A bulk donor with uniaxial chiral spin–orbit coupling, in a Zeeman field

In effective atomic units, H = ½p² + 0.4(σ_xp_x + σ_yp_y) + 0.2σ_zp_z − 0.2σ_z − 1/r, with Pauli matrices σ. Enclose E, the lowest level with J_z = L_z + σ_z/2 = 1/2, in the 3D continuum.

Bounds, including intermediate ones, are rounded outwards (lower ones down, upper ones up), and each ε up to which W ≥ 0 is proved is rounded down. Gaps and percentages come from the printed numbers.

Without the attraction, H₀ has the lowest band ½p² − √((0.4p_x)² + (0.4p_y)² + (0.2p_z − 0.2)²). At its minimum the spin lies along the field, and the energy is E₀ = −0.2²/2 − 0.2 = −0.22.

Absorbing the coupling into a matrix gauge field costs at most (0.04 + 0.16 + 0.16)/2, so the diamagnetic inequality gives E ≥ −0.5 − 0.18 − 0.2 = −0.88. Giving 0.365p² to the attraction puts its lowest level in this sector, n = 1, at −0.5/0.73. Then the band of H₀ − 0.365p² starts at −0.4²/0.54 − 0.27·0.2²/0.24 ≥ −0.3413. Together, E ≥ −1.0263. From above, the trial function e^(−λr) with nℓ, m, spin = 1s, 0, ↑ has ⟨H⟩ = 0.5λ² − λ − 0.2, and λ = 1 gives E ≤ −0.7.

To prove E ≥ ε, show that H − ε has no negative eigenvalue. For a share t of the kinetic energy, write H − ε = [t(p² + λ²)/2 − 1/r] + W. The bracket is diagonal in the Sturmians, which are Coulomb functions with the common exponent λ and ⟨1/r⟩ = 1, here times i^ℓ. Its entries are tλn − 1, with n = radial nodes + ℓ + 1, so only the first few are negative. If W ≥ 0, then W ≥ WP(PWP)⁻¹PW for any projector P (Aronszajn), and with P on a few Sturmians that leaves a finite matrix. For one function φ, with w = ⟨s, Wφ⟩ on each Sturmian s, the determinant changes sign, so that one negative eigenvalue is lifted, if ⟨φ, Wφ⟩ + Σw²/(tλn − 1) < 0. Sturmians left out of a table have w = 0.

Take t = 0.71, λ = 1.2 and ε = −0.843. Then the band of H₀ − 0.355p² starts at −0.4²/0.58 − 0.29·0.2²/0.24 ≥ −0.32420. That is at least ε + tλ²/2 = −0.3318, so W ≥ 0. For the single Sturmian φ with nℓ, m, spin = 1s, 0, ↑,
  Wφ = [0.348/r + 0.123 + 0.4(σ_xp_x + σ_yp_y) + 0.2σ_zp_z − 0.2σ_z]φ.
The table has each operator's element between s and φ at λ = 1. By scaling, w is their sum with the weights 0.123/1.2 = 0.1025, 0.4, 0.2 and −0.2/1.2 ≈ −0.166667, plus 0.348 for s = φ.
s (nℓ, m, spin) | overlap | σ_xp_x + σ_yp_y | σ_zp_z | σ_z | w | tλn − 1 | w²/(tλn − 1)
1s, 0, ↑ | 1 | 0 | 0 | 1 | 0.28383 | −0.148 | −0.54432
2s, 0, ↑ | −√2/2 | 0 | 0 | −√2/2 | 0.045373 | 0.704 | 0.0029243
2p, 1, ↓ | 0 | −1 | 0 | 0 | −0.40000 | 0.704 | 0.22727
2p, 0, ↑ | 0 | 0 | √2/2 | 0 | 0.14142 | 0.704 | 0.028409
The last column and ⟨φ, Wφ⟩ = 0.28383 add up to −0.0019 < 0. That lifts the bracket's only negative entry, so E ≥ −0.843.

A mixture φ = Σ c·s does better, at t = 0.62, λ = 1.3 and ε = −0.811. Then the band of H₀ − 0.31p² starts at −0.4²/0.76 − 0.38·0.2²/0.24 ≥ −0.27386. That covers ε + tλ²/2 = −0.2871. With ⟨X⟩ for ⟨s, Xφ⟩ at λ = 1.3,
  w = ⟨s, Wφ⟩ = 0.494·n·c − 0.034⟨1⟩ + 0.4⟨σ_xp_x + σ_yp_y⟩ + 0.2⟨σ_zp_z⟩ − 0.2⟨σ_z⟩.
s (nℓ, m, spin) | c | ⟨1⟩ | ⟨σ_xp_x + σ_yp_y⟩ | ⟨σ_zp_z⟩ | ⟨σ_z⟩ | w | tλn − 1 | w²/(tλn − 1)
1s, 0, ↑ | 10 | 8.2362 | −2.0000 | −0.70711 | 8.2362 | 2.0713 | −0.194 | −22.115
2s, 0, ↑ | −1 | −6.97774 | 0 | 0 | −6.97774 | 0.64479 | 0.612 | 0.67934
2p, 1, ↓ | 2 | 3.0769 | −10.000 | 0 | −3.0769 | −1.5132 | 0.612 | 3.7415
2p, 0, ↑ | −1 | −1.53846 | 0 | 7.07107 | −1.53846 | 0.78621 | 0.612 | 1.0100
3s, 0, ↑ | 0 | 0.94211 | 1.1547 | 0.40825 | 0.94211 | 0.32308 | 1.418 | 0.0736
3p, 1, ↓ | 0 | −1.53846 | 1.41421 | 0 | 1.53846 | 0.31030 | 1.418 | 0.0679
3p, 0, ↑ | 0 | 0.76923 | 0 | −1.0000 | 0.76923 | −0.38000 | 1.418 | 0.102
3d, 1, ↓ | 0 | 0 | 1.4142 | −2.0000 | 0 | 0.16568 | 1.418 | 0.0194
3d, 0, ↑ | 0 | 0 | 1.6330 | −1.1547 | 0 | 0.42226 | 1.418 | 0.126
Here Σ cw = 16.26 and the last column sums to −16.30. Their total is negative, so E ≥ −0.811.

Now P takes all Sturmians with n ≤ N. The upper bound is Rayleigh–Ritz's in the same shells, with its own λ, and both are checked in interval arithmetic.
N | functions | λ | t | lower | upper | gap/binding | seconds, given λ
1 | 1 | 1.2 | 0.71 | −0.843 | −0.70 | 0.24 | 0.009
2 | 4 | 1.2 | 0.69 | −0.81007 | −0.8065 | 0.0061 | 0.009
3 | 9 | 1.2 | 0.69 | −0.809292 | −0.80906 | 3.9e-4 | 0.009
5 | 25 | 1.2 | 0.69 | −0.80924286 | −0.80924262 | 4.1e-7 | 0.01
The binding energy obeys 0.58924262 ≤ E₀ − E ≤ 0.58924286, and relative gaps use its lower end. The earlier lower bounds fall short of the best upper one by 12% (diamagnetic inequality), 37% (shared kinetic energy), 5.7% (one-function projection) and 0.30% (mixture).

Perturbation theory from −1/2 adds −0.2 at first order, and −0.18 (ℓ = 1) at second order. Its total, −0.8800, is below the best lower bound by 12% of the binding energy.

At N = 3 and λ = 1.2, a small t leaves more Sturmians with tλn < 1, and a large t makes W ≥ 0 fail sooner:
t | 1/(tλ) | W ≥ 0 is proved up to ε = | lower
0.07 | 11.9 | −0.2720 | none found
0.2 | 4.17 | −0.3690 | none found
0.4 | 2.08 | −0.5214 | −0.80977
0.69 | 1.21 | −0.8066 | −0.809292
0.84 | 0.992 | −1.1315 | −1.132

The best Ritz function's moments (uncertified), with the first trial's in brackets, are ⟨1/r⟩ ≈ 1.07 (1.00), ⟨r⟩ ≈ 1.38 (1.50), ⟨σ_xp_x + σ_yp_y⟩ ≈ −0.455 (0), ⟨σ_zp_z⟩ ≈ −0.162 (0) and ⟨σ_z⟩ ≈ 0.844 (1.00). The weights of ℓ = 0, 1 and 2 are 0.8954, 0.1032 and 0.0012, with the rest at higher ℓ.

Varying a factor on the coupling:
factor | E₀ | binding at least | at most
0.3 | −0.2018 | 0.50821 | 0.50822
0.7 | −0.2098 | 0.54426 | 0.54427
1 | −0.22 | 0.58924 | 0.58925
1.4 | −0.2418 | 0.66884 | 0.66885

The sector's lowest level of H + gσ_z is concave in g, and its slope is the mean ⟨σ_z⟩. So the chords between lower bounds at ±g and E ≤ −0.80924262 enclose that mean.
g | lower at g | lower at −g | mean ≥ | ≤
0.06 | −0.75966298 | −0.86074652 | 0.826 | 0.859
0.006 | −0.80418904 | −0.81431576 | 0.8422 | 0.8456
0.0006 | −0.80873661 | −0.80974931 | 0.8433 | 0.8445